Charge transfer with four strictly correlated electrons on 11 sites of a face-centred cubic lattice

A finite lattice model has four electrons, at most one per site. With coordinates in units of 1/√2, the sites are A (1,2,0), B (2,0,1), C (1,3,1), D (1,0,2), E (0,1,2), F (2,1,2), G (1,2,2), H (2,3,2), J (2,0,3), K (1,1,3), L (3,3,3). The Coulomb pair energy 60/r is rounded to w = 60, 42, 35, 30, 27, 23 at squared distances r² = 1, 2, 3, 4, 5, 7. For 0 ≤ x ≤ 0.7 the mean occupations are ρ = A x, B 0.2, C 0.3, D 0.3, E 0.4, F 0.3, G 0.4, H 0.4, J 0.4, K 0.7 − x, L 0.6. A plan is a mixture of configurations (lists of occupied sites) with these means, and V(x) is the least mean repulsion of any plan.

The pair energies are
   B  C  D  E  F  G  H  J  K  L
A 35 60 30 35 35 42 35 23 27 23
B    27 60 35 60 35 27 42 35 23
C       27 35 35 60 60 23 30 30
D          60 60 42 27 60 60 23
E             42 60 30 35 60 23
F                60 42 60 60 35
G                   60 35 60 35
H                      27 35 60
J                         60 27
K                            30

Lower bounds. For a potential u on the sites, let c be the least of repulsion minus summed u over the 330 configurations. Averaging over a plan gives V(x) ≥ c + Σ u_i ρ_i(x), a line of slope u_A − u_K. Each u below is optimal at the stated x, and a configuration that attains c is in brackets.
1. At x = 0, u = (0, 7, 20, 39, 37, 59, 70, 55, 34, 67, 23) has c = 207 − 156 = 51 (AHJK) and Σuρ = 175.9 − 67x, so V ≥ 226.9 − 67x.
2. At x = 0.7, u = (0, 5, 17, 11, 1, 35, 37, 37, 1, 6, 1) has c = 189 − 43 = 146 (ABHJ) and Σuρ = 55.1 − 6x, so V ≥ 201.1 − 6x.
3. Lines 1 and 2 cross at x ≈ 0.42, where u = (0, 7, 19, 31, 28, 51, 62, 51, 21, 47, 17) has c = 195 − 110 = 85 (ADGL) and Σuρ = 139.6 − 47x, so V ≥ 224.6 − 47x.
4. Lines 1 and 3 cross at x ≈ 0.12, where u = (0, 5, 18, 31, 30, 51, 62, 49, 22, 50, 17) has c = 214 − 130 = 84 (ADHK) and Σuρ = 141.4 − 50x, so V ≥ 225.4 − 50x.
5. Lines 2 and 3 cross at x ≈ 0.57, where u = (0, 11, 11, 27, 17, 51, 47, 43, 17, 32, 13) has c = 194 − 86 = 108 (ABHK) and Σuρ = 108.7 − 32x, so V ≥ 216.7 − 32x.
6. Lines 1 and 4 cross at x ≈ 0.09, where u = (0, 5, 18, 37, 35, 57, 68, 53, 30, 63, 21) has c = 214 − 153 = 61 (ADHK) and Σuρ = 165.7 − 63x, so V ≥ 226.7 − 63x.
7. Lines 3 and 4 cross at x ≈ 0.27, where u = (0, 7, 20, 32, 28, 52, 63, 52, 22, 48, 18) has c = 195 − 113 = 82 (ADGL) and Σuρ = 143 − 48x, so V ≥ 225 − 48x.
8. Lines 3 and 5 cross at x ≈ 0.53, where u = (0, 7, 19, 31, 21, 51, 55, 51, 21, 40, 17) has c = 195 − 103 = 92 (ADGL) and Σuρ = 129.1 − 40x, so V ≥ 221.1 − 40x.

Upper bounds. At both ends, and wherever the highest line changes, a plan attains it:
x = 0: 0.3 CDKL + 0.2 BGKL + 0.2 EFHJ + 0.1 EFHK + 0.1 EGJL + 0.1 GHJK costs 0.3·200 + 0.2·218 + 0.2·236 + 0.1·269 + 0.1·215 + 0.1·277 = 226.9.
Lines 1 and 6, x = 0.2/4 = 0.05: 0.25 CDKL + 0.2 BGKL + 0.2 EFHJ + 0.1 EGHJ + 0.05 AHJK + 0.05 CFKL + 0.05 DGKL + 0.05 EFHK + 0.05 EGJL costs 0.25·200 + 0.2·218 + 0.2·236 + 0.1·247 + 0.05·207 + 0.05·220 + 0.05·250 + 0.05·269 + 0.05·215 = 223.55.
Lines 6 and 4, x = 1.3/13 = 0.1: 0.2 BGKL + 0.2 CDKL + 0.2 EFHJ + 0.1 ADHK + 0.1 CFKL + 0.1 EGHJ + 0.1 EGJL costs 0.2·218 + 0.2·200 + 0.2·236 + 0.1·214 + 0.1·220 + 0.1·247 + 0.1·215 = 220.4.
Lines 4 and 7, x = 0.4/2 = 0.2: 0.2 BGKL + 0.2 CDKL + 0.2 EFHJ + 0.1 ADHK + 0.1 AGJL + 0.1 CEFL + 0.1 EGHJ costs 0.2·218 + 0.2·200 + 0.2·236 + 0.1·214 + 0.1·185 + 0.1·200 + 0.1·247 = 215.4.
Lines 7 and 3, x = 0.4: 0.2 ADGL + 0.2 BCKL + 0.2 EFHJ + 0.1 ADHK + 0.1 AGJL + 0.1 CEFL + 0.1 EGHJ costs 0.2·195 + 0.2·175 + 0.2·236 + 0.1·214 + 0.1·185 + 0.1·200 + 0.1·247 = 205.8.
Lines 3 and 8, x = 3.5/7 = 0.5: 0.2 ADGL + 0.2 CEFL + 0.1 ADHK + 0.1 AEHJ + 0.1 AGJL + 0.1 BCKL + 0.1 BGHJ + 0.1 EFHJ costs 0.2·195 + 0.2·200 + 0.1·214 + 0.1·185 + 0.1·185 + 0.1·175 + 0.1·226 + 0.1·236 = 201.1.
Lines 8 and 5, x = 4.4/8 = 0.55: 0.25 ADGL + 0.2 AEHJ + 0.15 CEFL + 0.1 BCKL + 0.1 BGHJ + 0.05 AFHK + 0.05 AGJL + 0.05 CDFL + 0.05 EFHJ costs 0.25·195 + 0.2·185 + 0.15·200 + 0.1·175 + 0.1·226 + 0.05·234 + 0.05·185 + 0.05·210 + 0.05·236 = 199.1.
Lines 5 and 2, x = 15.6/26 = 0.6: 0.2 ADGL + 0.2 AEHJ + 0.1 AEFH + 0.1 AGJL + 0.1 BCKL + 0.1 BGHJ + 0.1 CDFL + 0.1 CEFL costs 0.2·195 + 0.2·185 + 0.1·219 + 0.1·185 + 0.1·175 + 0.1·226 + 0.1·210 + 0.1·200 = 197.5.
x = 0.7: 0.3 ADGL + 0.2 CEFL + 0.1 ABHJ + 0.1 AEFH + 0.1 AEHJ + 0.1 AGJL + 0.1 BCHJ costs 0.3·195 + 0.2·200 + 0.1·189 + 0.1·219 + 0.1·185 + 0.1·185 + 0.1·206 = 196.9.
Mixing neighbouring plans attains it in between, so V is exact throughout. Its greatest sag below its end-to-end chord is 4.37, and relative to that the largest gap was 141% with 2 lines, 16% with 3 or 4 and 4.3% with 5 to 7.

At a kink two potentials are optimal, so their difference stops a combination of counts n from fluctuating:
x | slope | in every optimal plan
0.05 | −67 → −63 | n(A) − n(JK) = −1
0.1 | −63 → −50 | 6n(ABC) + 2n(HL) + n(E) − 2n(J) − 7n(K) = 1, and also n(EK) = 1
0.2 | −50 → −48 | 2n(H) + n(BC) − n(AJ) − 3n(EK) = −2
0.4 | −48 → −47 | n(ABE) = 1
0.5 | −47 → −40 | n(EGK) = 1
0.55 | −40 → −32 | 3n(B) + 2n(AF) + n(DEJL) = 4
0.6 | −32 → −6 | 11n(C) + 8n(A) + 5n(BH) + 3n(G) + 2n(L) − 5n(K) = 13
For any bias b between −32 and −6, V(x) − bx is least at x = 0.6.